E⊗e Jahn–Teller model: seventh level of a sector

A doublet (σz = ±1, σ₊ = σ₋† = |↑⟩⟨↓|) couples to the two circular components a and b of an untruncated vibration. In units of a's quantum,
H = a†a + b†b + 0.2(aσ₊ + a†σ₋) + 0.2(b†σ₊ + bσ₋).
Enclose the seventh-lowest eigenvalue E among the states that H connects to |0,0,↑⟩ (no quanta in a, none in b).

Bounds are rounded outwards (lower ones down, upper ones up). Gaps and percentage errors come from the printed numbers.

bσ₋ annihilates |0,0,↑⟩, and a†σ₋ and b†σ₊ alternately generate |0,0,↑⟩, |1,0,↓⟩, |1,1,↑⟩, |2,1,↓⟩, |2,2,↑⟩, …. In this chain d(n) = ⟨n|H|n⟩ and β(n) = ⟨n−1|H|n⟩², counting sites from 0.
|j,j,↑⟩: d(2j) = j + j = 2j, β(2j) = 0.04j.
|j+1,j,↓⟩: d(2j+1) = (j+1) + j = 2j + 1, β(2j+1) = 0.04(j+1).
Thus d = 0, 1, 2, 3, 4, 5, 6, 7, … and β = 0, 0.04, 0.04, 0.08, 0.08, 0.12, 0.12, 0.16, ….

For any weight q > 0, a link can lower the energy by at most qψ(n)² + (β/q)ψ(n−1)², by a completed square. So H ≥ diag R, with R(n) = d(n) − q(n) − β(n+1)/q(n+1) and q(0) = 0. For the tail, q(2j) = 0.4j and q(2j+1) = 0.2(j+1) give
R(2j) = 2j − 0.4j − 0.2 = 1.6j − 0.2,
R(2j+1) = 2j + 1 − 0.2(j+1) − 0.1 = 1.8j + 0.7.
Beyond site 9, R(n) ≥ R(10) = 7.8 ≥ x = 5.964, so there the pivots of H − x, eliminated inwards by p(n) = d(n) − x − β(n+1)/p(n+1), are at least q(n). From q(10) = 2, rounding down:
p(9): 3.036 − 0.2/2 → 2.936
p(8): 2.036 − 0.2/2.936 → 1.967
p(7): 1.036 − 0.16/1.967 → 0.954
p(6): 0.036 − 0.16/0.954 → −0.132
p(5): −0.964 + 0.12/0.132 → −0.055
p(4): −1.964 + 0.12/0.055 → 0.217
p(3): −2.964 − 0.08/0.217 → −3.333
p(2): −3.964 + 0.08/3.333 → −3.94
p(1): −4.964 + 0.04/3.94 → −4.954
p(0): −5.964 + 0.04/4.954 → −5.956
With six negative pivots, Sylvester's law of inertia allows at most six levels below x, so E ≥ 5.964.

Cutting the chain after site 9 can only raise each level (Ritz). At x = 5.966, rounding up:
p(9): 3.034 → 3.034
p(8): 2.034 − 0.2/3.034 → 1.969
p(7): 1.034 − 0.16/1.969 → 0.953
p(6): 0.034 − 0.16/0.953 → −0.133
p(5): −0.966 + 0.12/0.133 → −0.063
p(4): −1.966 + 0.12/0.063 → −0.061
p(3): −2.966 + 0.08/0.061 → −1.654
p(2): −3.966 + 0.08/1.654 → −3.917
p(1): −4.966 + 0.04/3.917 → −4.955
p(0): −5.966 + 0.04/4.955 → −5.957
Seven are negative, so E < 5.966.

Likewise, with more digits and enough sites to converge, for levels 1 to 8:
level | uncoupled | lower | upper
1 | 0 | −0.0393 | −0.0392
2 | 1 | 0.9984 | 0.9985
3 | 2 | 1.9622 | 1.9623
4 | 3 | 2.9969 | 2.9970
5 | 4 | 3.9637 | 3.9638
6 | 5 | 4.9955 | 4.9956
7 | 6 | 5.9650 | 5.9651
8 | 7 | 6.9942 | 6.9943
Levels 2 and 3 stay at least 0.963 apart.

Levels 6 to 8 have the mean spacing D ≈ 0.999. Each row is a separate certificate, whose pivots keep more digits than the worked ones.
last site kept | lower (pivots) | upper (chain cut there) | gap/D | time
6 | 5.93 | 6.12 | 0.19 | 4 ms
7 | 5.962 | 5.976 | 0.014 | 3 ms
8 | 5.9643 | 5.9655 | 0.0012 | 4 ms
9 | 5.965077 | 5.965090 | 1.3e-5 | 4 ms
10 | 5.96508324 | 5.96508357 | 3.3e-7 | 4 ms
11 | 5.9650834903 | 5.9650834919 | 1.6e-9 | 4 ms

The uncertified eigenvector's largest weights are 75% on |3,3,↑⟩, 13% on |4,3,↓⟩ and 11% on |3,2,↓⟩, with ⟨a†a⟩ ≈ 3.13, ⟨b†b⟩ ≈ 2.89 and ⟨σz⟩ ≈ 0.516. Second-order perturbation theory about site 6 gives 6 + 0.12/1 − 0.16/1 ≈ 5.9600, which is too low by 0.51% of D.